Magnetization steps of spins 1/2 and 1 on a ring of 9 with a dangling site on each vertex

Sites 1…9 have spin s = 1/2; sites 10…18 have spin s = 1. H = Σ J Sᵢ·Sⱼ over 18 bonds:
J = 1 on the path 1–2–…–9, 1–9, 1–10, 2–11, 3–12, 4–13, 5–14, 6–15, 7–16, 8–17, 9–18
Bound the lowest energy E(S) of each total spin. With M the total Sᶻ, which M are provably the ground state's in H − hM?

Bounds on E(S) are rounded outwards (lower ones down, upper ones up), and the largest ε is rounded up. Gaps, steps and percentages come from the printed numbers.

The polarized state has E(27/2) = 9×0.25 + 9×0.5 = 6.75. A magnon Σ uᵢS⁻ᵢ lowers this by ε if εuᵢ = Σⱼ J sⱼ(uᵢ − uⱼ). Here Σⱼ J sⱼ is 2 on {1…9} and 0.5 on {10…18}, which leads to ε(ε − 3/2)(ε² − 3ε + 3/4)²(ε⁶ − (15/2)ε⁵ + (39/2)ε⁴ − (165/8)ε³ + (63/8)ε² − (9/8)ε + 3/64)² = 0. The largest ε is just under 3.1299 (2-fold). With each spin split into 2s spins 1/2, magnons are bosons whose hard cores and SᶻSᶻ repulsion (J > 0) only raise the energy, so E(27/2 − k) ≥ 6.75 − 3.1299k, and ε is the saturation field.

For S = 19/2, split H − 1.5M into solvable pieces and their symmetry images, whose minima add up to a lower bound. S(A) sums the spins on the sites A, and a ⊗ b → c gives the sizes of two spins and of their sum. M′ is a piece's own M:
  S₁·S₁₀ − 1.5M′ is least at 1/2 ⊗ 1 → 1/2: −1 − 1.5×(1/2) = −1.75; likewise S₂·S₁₁, S₃·S₁₂, S₄·S₁₃, S₅·S₁₄, S₆·S₁₅, S₇·S₁₆, S₈·S₁₇ and S₉·S₁₈
  0.5 S₁·S(2,9) is least at 1/2 ⊗ 1 → 1/2: 0.5×(−1) = −0.5 [9 images]
Bonds in several pieces get their full J: 2×0.5 = 1 on 1–2 (and bonds equivalent by symmetry). The pieces' fields total 1.5 on every site. The sum is −9×1.75 − 9×0.5 = −20.25, so at M = S, E(S) ≥ −20.25 + 1.5S.

A moment bound minimizes ⟨H⟩ requiring only ⟨O†O⟩ ≥ 0 for spin polynomials O of a given degree (at degree 3, scalars and vectors on connected sites), and that S² acts as S(S+1) in the moments used. From degree 2 it also uses two facts about a sector's lowest state: ⟨[H, Sᵢ·Sⱼ×Sₖ]⟩ = 0, and ⟨[O, [H, O]]⟩ ≥ 0 for O = Σ c Sᵢ·Sⱼ. At S = 19/2 the sizes are 13 (<0.1 s), 645 (2 s) and 887 (2 s) moments. Certified bounds on E(S), with the pieces retuned for each S:
S | multiplets | magnons ≥ | pieces ≥ | degree 1 ≥ | degree 2 ≥ | degree 3 ≥ | trial ≤
25/2 | 17 | 3.620 | 3.250 | −8.599 | 3.487 | 3.596 | 3.621
23/2 | 144 | 0.490 | −0.250 | −10.436 | 0.333 | 0.497 | 0.623
21/2 | 807 | −2.640 | −3.750 | −11.948 | −2.449 | −2.268 | −2.069
19/2 | 3351 | −5.770 | −6.000 | −13.176 | −4.651 | −4.480 | −4.268
17/2 | 10,944 | −8.900 | −7.500 | −14.167 | −6.329 | −6.135 | −5.873
15/2 | 29,124 | −12.030 | −9.000 | −14.964 | −7.589 | −7.345 | −7.064
13/2 | 64,548 | −15.160 | −9.750 | −15.605 | −8.564 | −8.290 | −8.035
11/2 | 120,672 | −18.290 | −10.500 | −16.119 | −9.318 | −9.078 | −8.868
9/2 | 191,276 | −21.420 | −11.250 | −16.526 | −9.758 | −9.683 | −9.627
7/2 | 256,204 | −24.549 | −11.250 | −16.843 | −9.961 | −9.906 | −9.810
5/2 | 285,120 | −27.679 | −11.250 | −17.080 | −10.103 | −10.059 | −9.968
3/2 | 251,166 | −30.809 | −11.250 | −17.245 | −10.196 | −10.159 | −10.092
1/2 | 148,254 | −33.939 | −11.250 | −17.342 | −10.244 | −10.211 | −10.175

Relative to the spectrum's width, about 6.75 + 10.175 = 16.925, the worst gaps to the trial energies are 140% for magnons (at S = 1/2), 11% for pieces (at S = 15/2), 72% for degree 1 (at S = 25/2), 3.1% for degree 2 (at S = 13/2) and 1.7% for degree 3 (at S = 15/2).

M = S is lowest wherever its trial energy − hS is below the lower bound − hS′ of every other spin S′. That proves these steps below saturation:
  M = 1/2 between h = 0 and −10.159 + 10.175 = 0.016
  M = 9/2 between h = −9.627 + 9.906 = 0.279 and −9.078 + 9.627 = 0.549
  M = 19/2 between h = −4.268 + 6.135 = 1.867 and −2.268 + 4.268 = 2
  M = 21/2 between h = −2.069 + 4.48 = 2.411 and 0.497 + 2.069 = 2.566
  M = 23/2 between h = 0.623 + 2.268 = 2.891 and 3.62 − 0.623 = 2.997
  M = 25/2 between h = 3.621 − 0.497 = 3.124 and 6.75 − 3.621 = 3.129
The widest of these, at 1/3 of the full M, spans 8.6% of the saturation field. The table leaves M = 3/2, 5/2, 7/2, 11/2, 13/2, 15/2 and 17/2 undecided.